Bazley's bounds for two particles on a sphere around a magnetic monopole, with Rydberg-dressed repulsion

Two charged particles on a sphere that is pierced evenly by three flux quanta have H = ½(π₁² + π₂²) + V, with V = 500/(1 + r⁶) along the chord r, for unit radius. The π are kinetic momenta, every Landau level is kept, and there is no Zeeman term. E is the lowest level with total angular momentum 0, whose states are spatially antisymmetric.

Bounds are rounded outwards (lower ones down, upper ones up). Gaps come from the printed numbers.

Write the state as f(r) times the free state in the lowest Landau level. On f, H = 3/2 + K + V, and means ⟨…⟩ have the weight r⁷ on [0, 2]. Here Krᵏ = ¼k(k + 8) rᵏ − k(k + 6) rᵏ⁻², so Kr² = −16 + 5r². ⟨Krᵏ⟩ = 0 gives ⟨r²⟩ = 16/5, ⟨r⁴⟩ = 32/3, ⟨r⁶⟩ = 256/7, ⟨r⁸⟩ = 128 and ⟨r¹⁰⟩ = 4096/9.

K has eigenfunctions f₀ = 1 and f₁ = 1 − (5/16)r², at 0 and 5, and ⟨f₁²⟩ = ⟨1 − (5/8)r² + (25/256)r⁴⟩ = 1 − 2 + 25/24 = 1/24. If P projects on the first n, Schwarz's inequality gives Bazley's V ≥ P(PV⁻¹P)⁻¹P. K plus this smaller operator is an n × n matrix with all other levels untouched, so its levels are lower bounds. V⁻¹ = (1 + r⁶)/500 needs
⟨f₀|1 + r⁶|f₀⟩ = ⟨1 + r⁶⟩ = 1 + 256/7 = 263/7
⟨f₀|1 + r⁶|f₁⟩ = ⟨1 − (5/16)r² + r⁶ − (5/16)r⁸⟩ = 1 − 1 + 256/7 − 40 = −24/7
⟨f₁|1 + r⁶|f₁⟩ = ⟨1 − (5/8)r² + (25/256)r⁴ + r⁶ − (5/8)r⁸ + (25/256)r¹⁰⟩ = 533/504.
Normalized, V⁻¹ ≈ [[0.07514, −0.03359], [−0.03359, 0.05076]], which is inverted before rounding.
n = 1 gives the level 500/(263/7) ≈ 13.308, but f₁ stays at 5, so only E − 3/2 ≥ 5.
For n = 2, inverting and adding K gives [[18.899, 12.507], [12.507, 32.977]], with lowest eigenvalue 25.938 − √(7.039² + 12.507²) ≈ 11.586 < 12, so E − 3/2 ≥ 11.586.

Rayleigh–Ritz in the same functions gives upper bounds. Here are the bounds on E − 3/2, with gaps relative to V's shift of this level, about 11.6.
n | lower | upper | gap
1 | 5.000 | 22.046 | 147%
2 | 11.586 | 12.825 | 11%
4 | 11.61178 | 11.61241 | 0.0054%
8 | 11.61208668 | 11.61208761 | 8.0×10⁻⁶%
16 | 11.61208709163 | 11.61208709164 | 8.6×10⁻¹¹%
Altogether 13.11208709163 ≤ E ≤ 13.11208709164.